Shooting with a truncated series for a quadratic-plus-quartic potential in three dimensions

(a) A particle in three dimensions has H = −∇² + V with V = r⁴/20 + r²/2 (ħ²/2m = 1). E₀ is its lowest energy with angular momentum ℓ = 3. Enclose E₀ with a few terms of a Taylor series.
(b) As in (a), with V = 2r⁴ + r²/2.

Bounds are rounded outwards (lower ones down, upper ones up). Gaps and percentages come from the rounded numbers as printed.

(a) Writing ψ = r³Yf(r), with Y a spherical harmonic, makes f a radial function in 9 dimensions, with ∇²f = f″ + 8f′/r and weight r⁸.

Solve (H − E)Pφ = 0 by a series P = Σcₙrⁿ with c₀ = 1, and cut it off, leaving (H − E)Pφ = Rφ. If P > 0 and R ≥ 0, Barta's inequality gives E₀ ≥ E. If R ≤ 0 up to a first zero of P, then Pφ cut off there is a trial state, and E₀ ≤ E.

With E = 22/3 and φ = e^(−r²/2), n(n + 7)cₙ = (2n − 7/3)cₙ₋₂ − (1/2)cₙ₋₄ + (1/20)cₙ₋₆. So c₂ = (5/3)/18 = 5/54 and c₄ = (85/162 − 1/2)/44 = 1/1782. Stopping there,
  P = r⁴/1782 + 5r²/54 + 1 > 0
  R = r⁸/35640 + 31r⁶/7128 + 122r⁴/13365 ≥ 0
so E₀ ≥ 22/3 > 7.33.

With E = 33/4 and φ = e^(−r²/2), n(n + 7)cₙ = (2n − 13/4)cₙ₋₂ − (1/2)cₙ₋₄ + (1/20)cₙ₋₆. So c₂ = (3/4)/18 = 1/24 and c₄ = (19/96 − 1/2)/44 = −29/4224. Stopping there,
  P(5) = 1 + 25/24 − 18125/4224 < 0
  −R = 29r⁸/84480 − 233r⁶/42240 + 2611r⁴/84480 = (29/84480)r⁴(r² − 233/29)² + 2143r⁴/244992 ≥ 0 up to r = 5
so E₀ ≤ 33/4 = 8.25.

So 7.33 ≤ E₀ ≤ 8.25, a gap of 12% of the height above the bottom of the well. Numerically (uncertified) E₀ ≈ 7.973. On the same scale the lower bound misses it by 8.1%, and the upper by 3.5%.

(b) With E = 18 and φ = e^(−r²), n(n + 7)cₙ = (4n − 8)cₙ₋₂ − (7/2)cₙ₋₄ + 2cₙ₋₆. So c₂ = 0/18 = 0, c₄ = (−7/2)/44 = −7/88 and c₆ = (−14/11 + 2)/78 = 4/429. Stopping there,
  P = 4r⁶/429 − 7r⁴/88 + 1 = (4/429)r²(r² − 6)² + (37/1144)(r² − 192/37)² + 683/5291 > 0
  R = 8r¹⁰/429 − 329r⁸/1716 + 1149r⁶/2288 = (8/429)r⁶(r² − 329/64)² + 2063r⁶/219648 ≥ 0
so E₀ ≥ 18.

With E = 41/2 and φ = e^(−5r²/4), n(n + 7)cₙ = (5n − 8)cₙ₋₂ − (23/4)cₙ₋₄ + 2cₙ₋₆. So c₂ = 2/18 = 1/9 and c₄ = (4/3 − 23/4)/44 = −53/528. Stopping there,
  P(3) = 1 + 1 − 1431/176 < 0
  −R = 53r⁸/264 − 5065r⁶/6336 + 61r⁴/72 = (53/264)r⁴(r² − 2)² + 23r⁶/6336 + 35r⁴/792 ≥ 0 up to r = 3
so E₀ ≤ 41/2 = 20.5.

So 18.00 ≤ E₀ ≤ 20.50, a gap of 13% of the height above the bottom of the well. Numerically (uncertified) E₀ ≈ 19.607. On the same scale the lower bound misses it by 8.2%, and the upper by 4.6%.